Temple and Schur bounds for Fe₅ as a sulfide-bridged cubane with a dangling site

Sites 1, 2, 3, 5 are Fe²⁺ (s = 2); site 4 is Fe³⁺ (s = 5/2). H = Σ J Sᵢ·Sⱼ over 7 bonds (model values, cm⁻¹):
J = 150 on 3–4, 4–5
J = 130 on 1–4, 2–4
J = 60 on 2–3
J = 50 on 1–2, 1–3
Bound E(S), the lowest energy of total spin S, and find the ground state's spin.

Bounds are rounded outwards (lower ones down, upper ones up), and the squared elements w and the terms of Schur's sum are rounded up. Errors and differences come from the printed numbers.

With S(…) summing spins, H is H₀ = 60 S₂·S₃ + 50 S₁·S(2,3) + 130 S(1,2,3,5)·S₄ plus V = 20 S₃·S₄ + 20 S₄·S₅. If S(2,3), S(1,2,3) and S(1,2,3,5) have spins a, b and c, H₀ has Kambe's levels ε = 5 a(a+1) + 25 b(b+1) − 65 c(c+1) + 65 S(S+1) − 1078.75. Piece by piece,
  20 S₄·S(3,5) ≥ −20×(5/2)×(4 + 1) = −250
So V ≥ −250.

By Weyl, a sector's nth level is at least its nth ε − 250; ρ is this bound for n = 2. Its first Kambe state has ⟨H⟩ = η ≥ E, where each bond of V adds J × projection factors × the dot product of the groups it joins. V's squared elements w to other states follow from 6j symbols, and only nonzero ones are listed. Temple gives E ≥ η − Σw/(ρ − η) if η < ρ. The Schur complement gives E ≥ L if L < ρ and Σ w/(ε − 250 − L) ≤ η − L.

S = 11/2, 52 multiplets: (a, b, c) = (4, 6, 8) at ε = −2285, (3, 5, 7) at −1585, (4, 5, 7) at −1545, (4, 6, 7) at −1245, …
  η = −2285 + 20×(1/4)×(−45/2) + 20×(1/4)×(−45/2) = −2510, and ρ = −1835.
  To (3, 5, 7) at −1585: w = 20²×187/96 < 779.2
  To (4, 5, 7) at −1545: w = 20²×187/288 < 259.8
  To (4, 6, 7) at −1245: w = (20 − 3×20)²×187/576 < 519.5
  Temple: E ≥ −2510 − 1558.5/675 ≥ −2512.31.
  Schur: L = −2512.03 works, as 779.2/677.03 + 259.8/717.03 + 519.5/1017.03 ≤ 1.151 + 0.363 + 0.511 = 2.025 ≤ 2.03.

S = 9/2, 67 multiplets: (a, b, c) = (3, 5, 7) at ε = −2300, (4, 5, 7) at −2260, (4, 6, 7) at −1960, (2, 4, 6) at −1670, …
  η = −2300 + 20×(3/14)×(−20) + 20×(2/7)×(−20) = −2500, and ρ = −2510.
  To (4, 5, 7) at −2260: w = 20²×100/147 < 272.11
  To (4, 6, 7) at −1960: w = 20²×50/147 < 136.06
  To (2, 4, 6) at −1670: w = 20²×2025/637 < 1271.6
  To (3, 4, 6) at −1640: w = 20²×405/728 < 222.53
  To (4, 4, 6) at −1600: w = 20²×405/56056 < 2.89
  To (3, 5, 6) at −1390: w = (3×20 − 10×20)²×135/5096 < 519.24
  To (4, 5, 6) at −1350: w = 20²×45/5096 < 3.5322
  To (4, 6, 6) at −1050: w = 20²×45/28028 < 0.64222
  Temple fails, as η ≥ ρ.
  Schur: L = −2523.56 works, as 272.11/13.56 + 136.06/313.56 + 1271.6/603.56 + 222.53/633.56 + 2.89/673.56 + 519.24/883.56 + 3.5322/923.56 + 0.64222/1223.56 ≤ 20.0672 + 0.434 + 2.1069 + 0.3513 + 0.0043 + 0.5877 + 0.0039 + 0.0006 = 23.5559 ≤ 23.56.

S = 7/2, 76 multiplets: (a, b, c) = (2, 4, 6) at ε = −2255, (3, 4, 6) at −2225, (4, 4, 6) at −2185, (3, 5, 6) at −1975, …
  η = −2255 + 20×(1/6)×(−35/2) + 20×(1/3)×(−35/2) = −2430, and ρ = −2475.
  To (3, 4, 6) at −2225: w = 20²×35/18 < 777.8
  To (3, 5, 6) at −1975: w = 20²×5/6 < 333.4
  To (1, 3, 5) at −1695: w = 20²×637/176 < 1448
  To (2, 3, 5) at −1675: w = 20²×455/1056 < 172.4
  To (3, 3, 5) at −1645: w = 20²×13/396 < 13.14
  To (2, 4, 5) at −1475: w = (20 − 4×20)²×455/3168 < 517.1
  To (3, 4, 5) at −1445: w = 20²×13/396 < 13.14
  To (3, 5, 5) at −1195: w = 20²×1/198 < 2.021
  Temple fails, as η ≥ ρ.
  Schur: L = −2489.31 works, as 777.8/14.31 + 333.4/264.31 + 1448/544.31 + 172.4/564.31 + 13.14/594.31 + 517.1/764.31 + 13.14/794.31 + 2.021/1044.31 ≤ 54.354 + 1.262 + 2.661 + 0.306 + 0.023 + 0.677 + 0.017 + 0.002 = 59.302 ≤ 59.31.

Diagonalization certifies −2511.78140 ≤ E(11/2) ≤ −2511.78139. Errors from that upper end, relative to η − E ≈ −2510 + 2511.78139 = 1.78139, with Schur and Ritz keeping the lowest Kambe states exactly:
  Weyl: ≥ −2535 (1303%)
  Temple: ≥ −2512.31 (30%)
  1 state: ≥ −2512.03 (14%), ≤ −2510 (100%)
  2 states: ≥ −2511.868 (4.9%), ≤ −2510.99 (44%)
  3 states: ≥ −2511.836 (3.1%), ≤ −2511.30 (27%)
  5 states: ≥ −2511.78191 (0.029%), ≤ −2511.7768 (0.26%)
  9 states: ≥ −2511.78143 (<0.01%), ≤ −2511.78110 (0.016%)
Second-order perturbation theory, −2510 − 779.2/700 − 259.8/740 − 519.5/1040 ≈ −2511.96, is too low by 10% of η − E.

For other spins Weyl gives E(5/2) ≥ −2400 from (1, 3, 5), E(3/2) ≥ −2235 from (0, 2, 4), E(1/2) ≥ −2000 from (1, 1, 3), and no less for the rest. That leaves S = 9/2 and 11/2 open. With every sector diagonalized, E(11/2) ≤ −2511.78139 and any other spin has E ≥ −2511.245, so 11/2 is lowest, by at least 0.53639 cm⁻¹.